The Ising ferromagnet in a field on a two-dimensional net with coordination 3, 5 and 6, from its Lee–Yang zeros

The infinite net has sites A, B and C in each cell (r₁,r₂). The bonds are A–B, A–C(−1,−1), A–C(−1,1), B–B(0,1), B–C, B–C(0,−1), B–C(0,1) and their translates, where a bare letter means cell 0. Relative to all spins up, each bond of unlike spins has weight u = e^(−2βJ) = 3/5, and each down spin z = e^(−2βh) = 1/2. Bound p = lim (ln Z)/N per site.

Bounds are rounded outwards (lower ones down, upper ones up), and the table's gaps come from the printed numbers.

By Lee and Yang all zeros lie at z = e^(iθ), so p is the mean of g(x) = ½ ln(1/4 + (1/2)x) over x = 2 − 2cos θ in [0, 4], and g's derivatives alternate in sign. The cluster expansion p = Σ bₖzᵏ gives cₖ = ⟨cos kθ⟩ = −k bₖ, and then ⟨x⟩ = 2 − 2c₁, ⟨x²⟩ = 6 − 8c₁ + 2c₂, and so on.

A cell has one site of coordination 3, one site of coordination 5 and one site of coordination 6, seven bonds, two triangles and three four-rings. Expanding the density of down spins on Weitz's tree of self-avoiding walks gives, per cell of three sites:
3b₁ = u³ + u⁵ + u⁶, so c₁ ≈ −0.1135
3b₂ = (3/2)u⁶ + u⁷ − 2u⁸ + 2u⁹ + (1/2)u¹⁰ − 3u¹¹ − (3/2)u¹², so c₂ ≈ −0.04894
3b₃ = u⁷ − (8/3)u⁹ + 10u¹⁰ + 3u¹¹ − 18u¹² + u¹³ + 3u¹⁴ − (35/3)u¹⁵ + 2u¹⁶ + 10u¹⁷ + (10/3)u¹⁸, so c₃ ≈ −0.03405
3b₄ = 12u¹¹ + (19/4)u¹² − 20u¹³ + (49/2)u¹⁴ − 31u¹⁵ − 101u¹⁶ + 62u¹⁷ + 82u¹⁸ − 38u¹⁹ + (81/4)u²⁰ + 50u²¹ − (45/2)u²² − 35u²³ − (35/4)u²⁴, so c₄ ≈ −0.02882
3b₅ = u¹¹ + 6u¹² + 12u¹³ + 25u¹⁴ + (266/5)u¹⁵ − 183u¹⁶ − 239u¹⁷ + 325u¹⁸ − 25u¹⁹ − 390u²⁰ + 713u²¹ + 484u²² − 678u²³ − 197u²⁴ + (1061/5)u²⁵ − 235u²⁶ − 175u²⁷ + 140u²⁸ + 126u²⁹ + (126/5)u³⁰, so c₅ ≈ −0.02999
The next cₖ are about −0.0288, −0.0274, −0.0259, −0.0241.

For k = 0, 1, …, the moments mₖ = ⟨xᵏ⟩ begin 1, 34796/15625, then about 6.80989, 22.8850, 80.4553, 290.460. The means of (4 − x)xᵏ begin 27704/15625, then about 2.09789, 4.35461, 11.0845, 31.3607. These means, and the rules and series below, use the unrounded cₖ.

A Gauss, Radau or Lobatto rule replaces the spectrum by a few weighted nodes with the same moments up to order K, fixing none, one or both ends of x's range as nodes. The others are the roots of a polynomial that is orthogonal under the weight which vanishes at those ends. The rule integrates a Hermite interpolant of g, whose remainder has one sign, so rules with a node at 0 give lower bounds and the others upper bounds.
K = 1: Lobatto gives 0.44326 g(0) + 0.5567 g(4) ≈ −0.3072 + 0.2257, so p ≥ −0.082.
   Gauss gives g(2.227), so p ≤ 0.156.
K = 2: Radau gives 0.2718 g(0) + 0.7282 g(3.058) ≈ −0.1884 + 0.2097, so p ≥ 0.021.
   Radau gives 0.6295 g(1.183) + 0.3705 g(4) ≈ −0.054 + 0.150, so p ≤ 0.096.
K = 3: Lobatto gives 0.1906 g(0) + 0.5252 g(2.076) + 0.2842 g(4) ≈ −0.132 + 0.066 + 0.115, so p ≥ 0.049.
   Gauss, from the roots of x² − 4.17144x + 2.47967, gives 0.4484 g(0.7180) + 0.5516 g(3.453) ≈ −0.111 + 0.188, so p ≤ 0.077.
K = 4: Radau, from the roots of x² − 5.083x + 5.267, gives 0.1438 g(0) + 0.4048 g(1.450) + 0.4514 g(3.633) ≈ −0.100 − 0.005 + 0.164, so p ≥ 0.059.
   Radau, from the roots of x² − 3.1682x + 1.2927, gives 0.3435 g(0.4811) + 0.42985 g(2.687) + 0.22665 g(4) ≈ −0.122 + 0.100 + 0.092, so p ≤ 0.070.

Gaps are relative to the last row's midpoint, p ≈ 0.0650.
K | p ≥ | p ≤ | gap/p
5 | 0.0625 | 0.0670 | 6.9%
6 | 0.0639 | 0.0659 | 3.1%
7 | 0.06458 | 0.06540 | 1.3%
8 | 0.06483 | 0.06520 | 0.57%
9 | 0.06494 | 0.06511 | 0.26%
These rules and 9 exact moments took 3 s. Up to K = 1 the lower rules don't beat the trivial p ≥ 0. The cluster expansion begins with about 0.056736 + 0.0061179 + 0.0014189 + 0.00045030 ≈ 0.06472. Over a range of z, until the bounds grow wide, K = 8 gives:
z | p ≥ | p ≤
1/10 | 0.011604 | 0.011605
1/4 | 0.030109 | 0.030111
1/2 | 0.06483 | 0.06520
3/4 | 0.102 | 0.114

The magnetization is M = ⟨(3/4)/(1/4 + (1/2)x)⟩. That function's derivatives have the opposite signs, so the K = 9 rules swap sides and give 0.8450 ≤ M ≤ 0.8482. Using only |cₖ| ≤ 1 beyond order 9 would leave a gap of 0.00036 in p, 2.1 times the one in the row K = 9.